From D towards DQG, one inequality at a time: H₂BNHCHCH₂ with C2–N at 1.7 Å, (8e, 8o)

The model geometry is planar Cs, with these bond lengths in Å: C1–C2 1.33; C2–N 1.38; B–N 1.39; C1–H1 1.07; C1–H2 1.08; C2–H3 1.08; N–H4 1.01; B–H5 1.17; B–H6 1.17. Angles: N–C2–C1 124°, B–N–C2 127°, H3–C2–C1 122°, H1–C1–C2 121°, H2–C1–C2 122°, H4–N–C2 112°, H5–B–N 119°, H6–B–N 119°. Dihedrals: B–N–C2–C1 180°, N–C2–C1–H1 180°, H5–B–N–C2 0°. From there C2–N is set to 1.7 Å, the pieces moving rigidly. H is the Coulomb Hamiltonian of 8 electrons in the 8 natural orbitals of a ¹A′ CASSCF/6-31G solution, with 11 inner orbitals (11 a′) kept full. This finite model is defined by its integrals in double precision, and its lower bounds say nothing about the continuum.

Orbitals (Cs labels; main atomic weights):
1 (a′): σ(B–H5); H5 1s 50%, B 2p 36%
2 (a″): π(C2–N, B–N); N 2p 78%, B 2p 18%
3 (a′): σ(C2–N); N 2p 48%, C2 2p 33%
4 (a″): π(C1–C2); C1 2p 52%, C2 2p 46%
5 (a″): π*(C1–C2); C2 2p 50%, C1 2p 48%
6 (a′): σ*(C2–N); C2 2p 40%, N 2p 32%
7 (a″): π*(B–N); B 2p 57%, N 2p 16%, non-valence 26%
8 (a′): σ*(B–H5); H5 1s 48%, B 2p 27%

The determinant Φ with occupations |22220000⟩ lies at −158.2652 hartree. E is H's lowest singlet eigenvalue, in millihartree (mEh) from there, and −E will be called the correlation energy. Starting from the D lower bound, how much does each short violated inequality of type Q or G buy?

Energy bounds are rounded outwards (lower ones down, upper ones up). The gaps and percentages that follow come from the printed numbers.

⟨H⟩ is linear in the one- and two-electron density matrices (the moments), so its minimum under conditions that every state obeys is a lower bound, here certified in interval arithmetic. The minimizing moments are called the optimum. With annihilators a, occupations n = a†a and their total N, ⟨B†B⟩ ≥ 0 for any linear combination B of monomials aa (D), a†a† (Q) or a†a (G). The moments are spin-invariant, and obey the sum rules ⟨X(N − 8)⟩ = ⟨XS_z⟩ = 0 for X = 1 or a†a.

Full CI (900 ¹A′ functions) gives a state Ψ with the leading weights |22220000⟩ 0.911, |22202000⟩ 0.043, |22020200⟩ 0.016, |20220020⟩ 0.0085, |02220002⟩ 0.0067, |21120110⟩ 0.0058 and occupations 1.985, 1.970, 1.955, 1.906, 0.095, 0.046, 0.028, 0.015. Ψ proves E ≤ −101.59 and is numerically exact, so a lower bound's gap to that is its own slack. D gives E ≥ −3676.5, a gap of 3519% of the correlation energy, and DQG gives E ≥ −109.06 (7.4%, in 0.2 s). Each step below finds a few monomials that expose a violation in the last optimum, imposes the condition on all their combinations (a small block of its matrix), and minimizes again. Progress is given as a share of the way from D to DQG. Moments are uncertified, and those of the D optimum include the occupations 3.920, 0.000, 3.954, 0.000, 0.000, 0.046, 0.000, 0.080.

Step 1. The optimum violates G on orbitals 1 [σ(B–H5)] and 3 [σ(C2–N)]. For B = a†₃↑a₁↓, B†B = n₁↓(1−n₃↑) = n₁↓ − n₁↓n₃↑ has the mean 0.022 in Ψ, but −5.794 in that optimum. Then E ≥ −2672.8, up by 1003.7, and 28% of the way.

Step 2. The optimum violates Q on orbital 1 [σ(B–H5)]. For B = a†₁↑a†₁↓, B†B = (1−n₁↑)(1−n₁↓) = 1 − n₁↑ − n₁↓ + n₁↑n₁↓ has the mean 0.007 in Ψ, but −2.828 in that optimum. Then E ≥ −2347.9, up by 324.9, and 37% of the way.

Step 3. The optimum violates G on orbitals 3 [σ(C2–N)] and 4 [π(C1–C2)]. For B = a†₄↑a₃↓, B†B = n₃↓(1−n₄↑) = n₃↓ − n₃↓n₄↑ has the mean 0.045 in Ψ, but −2.627 in that optimum. Then E ≥ −2153.2, up by 194.7, and 43% of the way.

Step 4. The optimum violates G on orbitals 2 [π(C2–N, B–N)] and 4 [π(C1–C2)]. For B = a†₄↑a₂↓, B†B = n₂↓(1−n₄↑) = n₂↓ − n₂↓n₄↑ has the mean 0.046 in Ψ, but −3.135 in that optimum. Then E ≥ −1966.4, up by 186.8, and 48% of the way.

Step 5. The optimum violates G on orbitals 3 [σ(C2–N)], 4 [π(C1–C2)] and 5 [π*(C1–C2)]. Take B₁ = a†₅↑a₃↓ and B₂ = a†₄↑a₃↓.
rounded mean of | Ψ | after step 4
B₁†B₁ = n₃↓(1−n₅↑) = n₃↓ − n₃↓n₅↑ | 0.932 | 0.029
B₂†B₂ = n₃↓(1−n₄↑) = n₃↓ − n₃↓n₄↑ | 0.045 | 0.000
B₁†B₂ = −n₃↓a†₄↑a₅↑ | 0.000 | 1.082
In the last column B₂ has a mean square of about zero, which by Cauchy–Schwarz leaves no room for such a cross term. For B = B₁ − B₂, ⟨B†B⟩ = 0.029 + 0.000 − 2×1.082 = −2.135, against 0.977 in Ψ. Then E ≥ −1906.7, up by 59.7, and 50% of the way.

Step 6. The optimum violates Q on orbital 2 [π(C2–N, B–N)]. For B = a†₂↑a†₂↓, B†B = (1−n₂↑)(1−n₂↓) = 1 − n₂↑ − n₂↓ + n₂↑n₂↓ has the mean 0.010 in Ψ, but −1.028 in that optimum. Then E ≥ −1860.9, up by 45.8, and 51% of the way.

Step 7. The optimum violates G on orbitals 2 [π(C2–N, B–N)], 3 [σ(C2–N)] and 4 [π(C1–C2)]. Take B₁ = a†₄↑a₃↑ and B₂ = a†₂↑a₃↑.
rounded mean of | Ψ | after step 6
B₁†B₁ = n₃↑(1−n₄↑) = n₃↑ − n₃↑n₄↑ | 0.046 | 0.121
B₂†B₂ = (1−n₂↑)n₃↑ = n₃↑ − n₂↑n₃↑ | 0.014 | −0.106
B₁†B₂ = −n₃↑a†₂↑a₄↑ | 0.000 | 1.098
The last column's −0.106 for B₂ is already impossible, and the cross term makes it worse. For B = B₁ − B₂, ⟨B†B⟩ = 0.121 − 0.106 − 2×1.098 = −2.181, against 0.060 in Ψ. Then E ≥ −1835.5, up by 25.4, and 52% of the way.

Step 8. The optimum violates G on orbitals 3 [σ(C2–N)], 4 [π(C1–C2)] and 6 [σ*(C2–N)]. Take B₁ = a†₆↑a₄↓ and B₂ = a†₃↑a₄↓.
rounded mean of | Ψ | after step 7
B₁†B₁ = n₄↓(1−n₆↑) = n₄↓ − n₄↓n₆↑ | 0.932 | 0.159
B₂†B₂ = (1−n₃↑)n₄↓ = n₄↓ − n₃↑n₄↓ | 0.020 | −0.220
B₁†B₂ = −n₄↓a†₃↑a₆↑ | 0.000 | 0.716
The last column's −0.220 for B₂ is already impossible, and the cross term makes it worse. For B = B₁ − B₂, ⟨B†B⟩ = 0.159 − 0.220 − 2×0.716 = −1.493, against 0.952 in Ψ. Then E ≥ −1764.8, up by 70.7, and 54% of the way.

Step 9. The optimum violates Q on orbital 4 [π(C1–C2)]. For B = a†₄↑a†₄↓, B†B = (1−n₄↑)(1−n₄↓) = 1 − n₄↑ − n₄↓ + n₄↑n₄↓ has the mean 0.045 in Ψ, but −0.574 in that optimum. Then E ≥ −1731.6, up by 33.2, and 55% of the way.

Step 10. The optimum violates G on orbitals 1 [σ(B–H5)], 2 [π(C2–N, B–N)], 3 [σ(C2–N)] and 5 [π*(C1–C2)]. Take B₁ = a†₃↓a₁↓ and B₂ = a†₂↑a₅↑.
rounded mean of | Ψ | after step 9
B₁†B₁ = n₁↓(1−n₃↓) = n₁↓ − n₁↓n₃↓ | 0.022 | −0.089
B₂†B₂ = (1−n₂↑)n₅↑ = n₅↑ − n₂↑n₅↑ | 0.002 | −0.199
B₁†B₂ = a†₁↓a₃↓a†₂↑a₅↑ = a†₁↓a†₂↑a₅↑a₃↓ | 0.000 | −0.570
The last column's −0.199 for B₂ is already impossible, and the cross term makes it worse. For B = B₁ + B₂, ⟨B†B⟩ = −0.089 − 0.199 − 2×0.570 = −1.428, against 0.024 in Ψ. Then E ≥ −1728.3, up by 3.3, and 55% of the way.

Some later steps, taken in the same way:
step | type | the block's lowest eigenvalue | E ≥ | of the way | gap over −E
15 | G | −0.63 | −1557.4 | 59% | 1433%
20 | Q | −0.58 | −1455.5 | 62% | 1333%
30 | G | −0.44 | −1270.2 | 67% | 1150%
40 | Q | −0.24 | −1206.3 | 69% | 1087%

At step 10, withdrawing the block of step 1, 2, 3, 4, 5, 6, 7, 8, 9 or 10 would cost 131.3, 883.4, under 0.1, 41.2, 8.0, 50.4, 1.0, 65.2, 28.6 or 3.3 mEh. After step 40, the whole matrices still have an eigenvalue of −0.74 in Q and −2.6 in G.